Ground-state phase diagram of the Ising model on the close-packed bilayer

The infinite close-packed bilayer consists of the integer points (x, y, z) with z = 0 or 1 and x − y ≡ z mod 3, with metric R² = x² + xy + y² + 2z². Each site has a spin σ = ±1, and H = Σ J σᵢσⱼ, counting each pair once, with couplings labelled by symmetry class.

class | R² | example | pairs per site
1 | 3 | (0,0,0) to (1,1,0), Δz = 0 | 3
1′ | 3 | (0,0,0) to (1,0,1), Δz = ±1 | 3/2
3 | 9 | (0,0,0) to (3,0,0), Δz = 0 | 3
4 | 12 | (0,0,0) to (2,2,0) | 3

Bound the ground-state energy per site, E₀, for all real J₁, J₁′, J₃ and J₄.

With spatial averages C = ⟨σᵢσⱼ⟩, the energy per site is E = 3J₁C₁ + (3/2)J₁′C₁′ + 3J₃C₃ + 3J₄C₄. An inequality that holds in every state of a small cluster can be averaged over all the cluster's symmetry images. That makes it a linear constraint on these moments in any configuration, periodic or not. Below, a, b, c, … are the values on a cluster's sites, in order, and brackets give the classes of their pairs.

On the straight row a (0,0,0), b (1,1,0), c (2,2,0) [ab, bc in class 1; ac in 4], ⟨(a−b+c)²⟩ = 3 − 4C₁ + 2C₄ ≥ 1, as the sum is odd, so L₁ = 1 − 2C₁ + C₄ ≥ 0.
On the equilateral triangle a (0,0,0), b (2,2,0), c (−2,4,0) [all pairs in class 4], (a+b+c)² ≥ 1 gives L₂ = 1 + 3C₄ ≥ 0.
On (0,0,0), (3,0,0), (0,3,0) [all pairs in class 3], (a+b+c)² ≥ 1 gives L₃ = 1 + 3C₃ ≥ 0.
On (0,0,0), (1,1,0), (1,0,1) [ab in 1; ac, bc in 1′], (a+b−c)² ≥ 1 gives L₄ = 1 + C₁ − 2C₁′ ≥ 0.
On (0,0,0), (3,0,0), (2,2,0) [bc in 1; ab in 3; ac in 4], (b+c−a)² ≥ 1 gives L₅ = 1 + C₁ − C₃ − C₄ ≥ 0.
On the sites of L₄, (a+b+c)² ≥ 1 gives L₆ = 1 + C₁ + 2C₁′ ≥ 0.
On (0,0,0), (1,1,0), (−1,2,0) [all pairs in class 1], (a+b+c)² ≥ 1 gives L₇ = 1 + 3C₁ ≥ 0.
On a (2,−1,0), b (0,0,0), c (3,0,0), d (2,2,0), e (0,3,0) [ab, ac, cd, de in 1; ad, bc, be, ce in 3; ae, bd in 4], ⟨(b+c+e−a−d)²⟩ = 5 − 8C₁ + 8C₃ − 4C₄ ≥ 1, so L₈ = 1 − 2C₁ + 2C₃ − C₄ ≥ 0.
On a (0,0,0), b (1,1,0), c (0,−1,1), d (1,0,1), e (2,1,1) [ab, cd, de in 1; ac, ad, bd, be in 1′; ae, bc in a further class 3′, with R² = 9; ce in 4], ⟨(c+d+e−a−b)²⟩ = 5 + 6C₁ − 8C₁′ + 2C₄ − 4C₃′ ≥ 1, so 2 + 3C₁ − 4C₁′ + C₄ − 2C₃′ ≥ 0. On a (0,0,0), b (−2,1,0), c (1,1,0), d (0,3,0), e (1,0,1) [ab, ac, cd in 1; ae, ce in 1′; ad, bc in 3; be, de in 3′; bd in 4], ⟨(b+d+e−a−c)²⟩ = 5 − 2C₁ − 4C₁′ − 4C₃ + 2C₄ + 4C₃′ ≥ 1, so 2 − C₁ − 2C₁′ − 2C₃ + C₄ + 2C₃′ ≥ 0. Adding these two cancels C₃′ and leaves 4 + 2C₁ − 6C₁′ − 2C₃ + 2C₄ ≥ 0, or L₉ = 2 + C₁ − 3C₁′ − C₃ + C₄ ≥ 0.
On a (0,0,0), b (1,1,0), c (0,−1,1), d (1,0,1), e (2,1,1) [ab, cd, de in 1; ac, ad, bd, be in 1′; ae, bc in 3′; ce in 4], ⟨(a+b+c+d+e)²⟩ = 5 + 6C₁ + 8C₁′ + 2C₄ + 4C₃′ ≥ 1, so 2 + 3C₁ + 4C₁′ + C₄ + 2C₃′ ≥ 0. On a (0,0,0), b (−2,1,0), c (1,1,0), d (0,3,0), e (1,0,1) [ab, ac, cd in 1; ae, ce in 1′; ad, bc in 3; be, de in 3′; bd in 4], ⟨(a−b+c−d+e)²⟩ = 5 − 2C₁ + 4C₁′ − 4C₃ + 2C₄ − 4C₃′ ≥ 1, so 2 − C₁ + 2C₁′ − 2C₃ + C₄ − 2C₃′ ≥ 0. Adding these two cancels C₃′ and leaves 4 + 2C₁ + 6C₁′ − 2C₃ + 2C₄ ≥ 0, or L₁₀ = 2 + C₁ + 3C₁′ − C₃ + C₄ ≥ 0.
On a (1,−2,0), b (0,0,0), c (3,0,0), d (1,1,0), e (−1,2,0) [ab, bd, be, cd, de in 1; ad, bc in 3; ac, ae, ce in 4], ⟨(a−b+c−d+e)²⟩ = 5 − 6C₁ − 4C₃ + 6C₄ ≥ 1, so L₁₁ = 2 − 3C₁ − 2C₃ + 3C₄ ≥ 0.
On a (2,−1,0), b (0,0,0), c (−2,1,0), d (0,3,0), e (1,0,1), f (−1,1,1) [ab, bc, ef in 1; ae, be, bf, cf in 1′; bd in 3; af, ce, de, df in 3′; ac, ad, cd in 4], ⟨(a+2b+c−d−e−f)²⟩ = 9 + 10C₁ − 12C₁′ − 4C₃ − 2C₄ ≥ 1, so L₁₂ = 4 + 5C₁ − 6C₁′ − 2C₃ − C₄ ≥ 0.
On the sites of L₁₂, ⟨(a+2b+c−d+e+f)²⟩ = 9 + 10C₁ + 12C₁′ − 4C₃ − 2C₄ ≥ 1, so L₁₃ = 4 + 5C₁ + 6C₁′ − 2C₃ − C₄ ≥ 0.
On the centred hexagon a (2,−1,0), b (0,0,0), c (3,0,0), d (1,1,0), e (−1,2,0), f (2,2,0), g (0,3,0) [ab, ac, ad, bd, be, cd, cf, de, df, dg, eg, fg in 1; ae, af, bc, bg, cg, ef in 3; ag, bf, ce in 4], ⟨(a+b+c+d+e+f+g)²⟩ = 7 + 24C₁ + 12C₃ + 6C₄ ≥ 1, so L₁₄ = 1 + 4C₁ + 2C₃ + C₄ ≥ 0.

These enclose a polytope with 14 vertices. As E is linear, its least value at a vertex bounds E₀ from below.

vertex | k with Lₖ = 0 | C₁ | C₁′ | C₃ | C₄ | E
I | 1, 4, 5, 8, 9, 11, 12 | 1 | 1 | 1 | 1 | (6J₁ + 3J₁′ + 6J₃ + 6J₄)/2
II | 1, 5, 6, 8, 10, 11, 13 | 1 | −1 | 1 | 1 | (6J₁ − 3J₁′ + 6J₃ + 6J₄)/2
III | 3, 4, 5, 7, 8, 12, 14 | −1/3 | 1/3 | −1/3 | 1 | (J₁′ + 6J₄ − 2J₁ − 2J₃)/2
IV | 3, 5, 6, 7, 8, 13, 14 | −1/3 | −1/3 | −1/3 | 1 | (6J₄ − 2J₁ − J₁′ − 2J₃)/2
V | 2, 5, 7, 9, 11, 12 | −1/3 | 1/9 | 1 | −1/3 | (J₁′ + 18J₃ − 6J₁ − 6J₄)/6
VI | 2, 5, 7, 10, 11, 13 | −1/3 | −1/9 | 1 | −1/3 | (18J₃ − 6J₁ − J₁′ − 6J₄)/6
VII | 1, 2, 3, 4, 8 | 1/3 | 2/3 | −1/3 | −1/3 | J₁ + J₁′ − J₃ − J₄
VIII | 1, 2, 3, 6, 8 | 1/3 | −2/3 | −1/3 | −1/3 | J₁ − J₁′ − J₃ − J₄
IX | 2, 4, 7, 9, 12, 14 | −1/3 | 1/3 | 1/3 | −1/3 | (J₁′ + 2J₃ − 2J₁ − 2J₄)/2
X | 2, 6, 7, 10, 13, 14 | −1/3 | −1/3 | 1/3 | −1/3 | (2J₃ − 2J₁ − J₁′ − 2J₄)/2
XI | 1, 2, 4, 9, 11 | 1/3 | 2/3 | 0 | −1/3 | J₁ + J₁′ − J₄
XII | 1, 2, 6, 10, 11 | 1/3 | −2/3 | 0 | −1/3 | J₁ − J₁′ − J₄
XIII | 2, 3, 4, 14 | 0 | 1/2 | −1/3 | −1/3 | (3J₁′ − 4J₃ − 4J₄)/4
XIV | 2, 3, 6, 14 | 0 | −1/2 | −1/3 | −1/3 | (−3J₁′ − 4J₃ − 4J₄)/4

Periodic structures realize these:
I: σ = +1 everywhere.
II: σ = −1 only where z ≡ 0 mod 2 (2-site cell).
III: σ = −1 only where x + y + z ≡ 0 mod 2 (4-site cell).
IV: σ = −1 only where x + y ≡ 0 mod 2 (4-site cell).
V: σ = −1 only where x ≡ 0 mod 3 (6-site cell).
VI: σ = −1 only where 3x + z ≡ 0, 1, 6 mod 9 (6-site cell).
VII: σ = −1 only where x − y − z ≡ 0, 1 mod 4 (8-site cell).
VIII: σ = −1 only where x − y + z ≡ 0, 1 mod 4 (8-site cell).
IX: σ = −1 only where y ≡ 0, 1 mod 4 (8-site cell).
X: σ = −1 only where y + 2z ≡ 0, 1 mod 4 (8-site cell).
XI: σ = −1 only where x + y ≡ 0, 1, 2, 3 mod 8 (16-site cell).
XII: σ = −1 only where x + y + 4z ≡ 0, 1, 2, 3 mod 8 (16-site cell).
XIII: σ = −1 only where 4x + 3y + z ≡ 0, 1, 3, 6 mod 8 (16-site cell).
XIV: σ = −1 only where 4x + 3y − z ≡ 0, 1, 2, 3 mod 8 (16-site cell).

As all 14 are realized, the bound is always exact. A realized vertex is a ground state wherever no adjacent vertex (in brackets) is lower, for example:
XII: 4J₁ + 6J₃ + 8J₄ ≥ J₁′ (II), 5J₁′ + 18J₃ ≥ 12J₁ (VI), J₃ ≤ 0 (VIII), J₁′ + 2J₃ ≥ 4J₁ (X), J₁′ ≥ 0 (XI).
XIII: 16J₄ ≥ 4J₁ + J₁′ (III), 4J₁ + J₁′ ≥ 0 (VII), 8J₃ ≥ 4J₁ + J₁′ (IX), J₁′ ≤ 0 (XIV).
XIV: J₁′ + 16J₄ ≥ 4J₁ (IV), 4J₁ ≥ J₁′ (VIII), J₁′ + 8J₃ ≥ 4J₁ (X), J₁′ ≥ 0 (XIII).

The last table starts from the box in which each moment has its own range, and admits the Lₖ by cluster size. It counts the region's vertices and those that a structure realizes. The searches whose results were kept took 0.6 s.

inequalities | vertices | realized | relative volume
none | 16 | 2 | 18.8
up to 3 sites | 14 | 6 | 2.01
up to 5 sites | 16 | 12 | 1.06
up to 6 sites | 14 | 12 | 1.04
up to 7 sites | 14 | 14 | 1.00